A one-dimensional cluster A₂BC with contact forces

The real line holds two bosons A of mass 1, one particle B of mass 2 and one particle C of mass 2. H = Σpᵢ²/2mᵢ + Σgᵢⱼδ(xᵢ − xⱼ) over six pairs (ħ = 1), where g(AA) = −2, g(AB) = 1, g(AC) = −4 and g(BC) = −2. Is A₂BC stable, and where is the bottom E of its spectrum?

Decimal bounds, including those on the margin of stability, are rounded outwards (lower ones down, upper ones up). Percentages come from the printed bounds.

A pair of reduced mass μ has the cusp exp(−κ|x|), with κ = −μg: κ(AA) = 2 × 1/2 = 1, κ(AB) = −1 × 2/3 = −2/3, κ(AC) = 4 × 2/3 = 8/3 and κ(BC) = 2 × 1 = 2. So A₂ is bound at −½ × 1 × 2 = −1, AC is bound at −½ × 8/3 × 4 = −16/3 and BC is bound at −½ × 2 × 2 = −2.

Hall–Post: the internal kinetic energy is the sum of the pairs' relative ones with weights (mᵢ + mⱼ)/6, and each weight divides that pair's energy. Dropping the AB repulsion leaves E ≥ −1/(1/3) − 2 × (16/3)/(1/2) − 2/(2/3) = −82/3 ≥ −27.3334.

Barta: E is at least the least Hψ/ψ of any positive ψ. The product ψ of the six cusps cancels every δ, and decays in each gap at the rate a = Σκ of the pairs spanning it. With vᵢ = −∂ᵢ ln ψ/mᵢ, the six orderings up to reflection have
ordering | a | v | Hψ/ψ = −Σ½mv² | probability
AABC | 3, 4, 22/3 | −3, −1, −5/3, 11/3 | −9/2 − 1/2 − 25/9 − 121/9 = −191/9 | 45/1222
AACB | 3, 4, 2/3 | −3, −1, 5/3, 1/3 | −9/2 − 1/2 − 25/9 − 1/9 = −71/9 | 495/1222
ABAC | 3, 5, 22/3 | −3, −1, −7/3, 11/3 | −9/2 − 1 − 49/18 − 121/9 = −65/3 | 18/611
ABCA | 3, 5, 3 | −3, −1, 1, 3 | −9/2 − 1 − 1 − 9/2 = −11 | 44/611
ACAB | 3, 5, 2/3 | −3, −1, 13/3, 1/3 | −9/2 − 1 − 169/18 − 1/9 = −15 | 198/611
BAAC | 2/3, 5, 22/3 | −1/3, −13/3, −7/3, 11/3 | −1/9 − 169/18 − 49/18 − 121/9 = −77/3 | 81/611
The least value, in BAAC, proves E ≥ −77/3 ≥ −25.6667. The probabilities go as 1/Πa, and averaging gives E ≤ −8353/611 ≤ −13.6710.

The v need not be a gradient. Squaring ∂ᵢ + mᵢvᵢ proves E ≥ −max Σ½mv² whenever the separation speeds of two neighbours, before and after their exchange, add up to at least −2g: 4 for AA, −2 for AB, 8 for AC and 4 for BC. The optimum rounds to this, with v reversed and negated in mirror images.
ordering | v | Σ½mv²
AABC | −2.14, −0.14, −1.89, 3.03 | 15.0526
AACB | −4.01, −2.01, 1.97, 1.05 | 15.0435
ABAC | −2.5, −1.16, −1.41, 3.1 | 15.07465
ABCA | −2.88, −1.32, 0.68, 4.17 | 15.04645
ACAB | −3.92, −0.21, 3.81, 0.25 | 15.04785
BAAC | −0.2, −3.54, −1.54, 2.75 | 15.0541
In ACAB, for instance, AC has 3.71 + 4.29 = 8 with CAAB, CA has 4.02 + 3.98 = 8 with AACB and AB has −3.56 + 1.56 = −2 with ACBA. Hence E ≥ −15.07465.

For an upper bound, let the rate in a gap depend freely on the two groups that it separates: a = 3.6 for A–ABC, 0.49 for B–A₂C, 5.8 for C–A₂B, 5.2 for A₂–BC and 4.2 for AB–AC.
ordering | probability | v | Σ½mv² | contacts Σga
AABC | 0.0251 | −3.6, −1.6, −0.3, 2.9 | 16.26 | −7.2 + 5.2 − 11.6 = −13.6
AACB | 0.2973 | −3.6, −1.6, 2.355, 0.245 | 13.37 | −7.2 − 20.8 − 0.98 = −28.98
ABAC | 0.0311 | −3.6, −0.3, −1.6, 2.9 | 16.26 | 3.6 + 4.2 − 23.2 = −15.4
ABCA | 0.0501 | −3.6, −0.3, 0.3, 3.6 | 13.14 | 3.6 − 8.4 − 14.4 = −19.2
ACAB | 0.3680 | −3.6, −0.3, 3.71, 0.245 | 13.51 | −14.4 − 16.8 + 0.49 = −30.71
BAAC | 0.2284 | −0.245, −3.71, −1.6, 2.9 | 16.63 | 0.49 − 8.4 − 23.2 = −31.11
The unrounded entries give E ≤ −14.4877, and sums of 3, 8 and 24 such functions, with identical particles told apart and then symmetrized, give −14.5990, −14.6433 and −14.6548 (1.3 s).

Against E ≤ −14.6548, relative gaps are 87% for Hall–Post, 75% for Barta and 2.7% for the unrounded v, whose bound is −15.0497 (20 ms). Dropping the AB repulsion lowers that to −16.952. Uncertified, the optimum's multipliers (and the trial state) give probability 0.337 (0.340) to ACAB, 0.241 (0.279) to AACB and 0.240 (0.227) to BAAC, the trial state's three likeliest orderings, while ⟨δ⟩ is 2.10 (2.13) for AA, 0.46 (0.54) for AB, 3.02 (3.04) for AC and 1.34 (0.89) for BC.

The same bound on the fragments gives thresholds of at least −14.4876 for B + A₂C, at least −6.6673 for A + ABC, −16/3 for AB + AC, −3 for A₂ + BC and at least −1.0001 for C + A₂B. So A₂BC is stable, by at least 0.1672, or about 1.1% of |E|.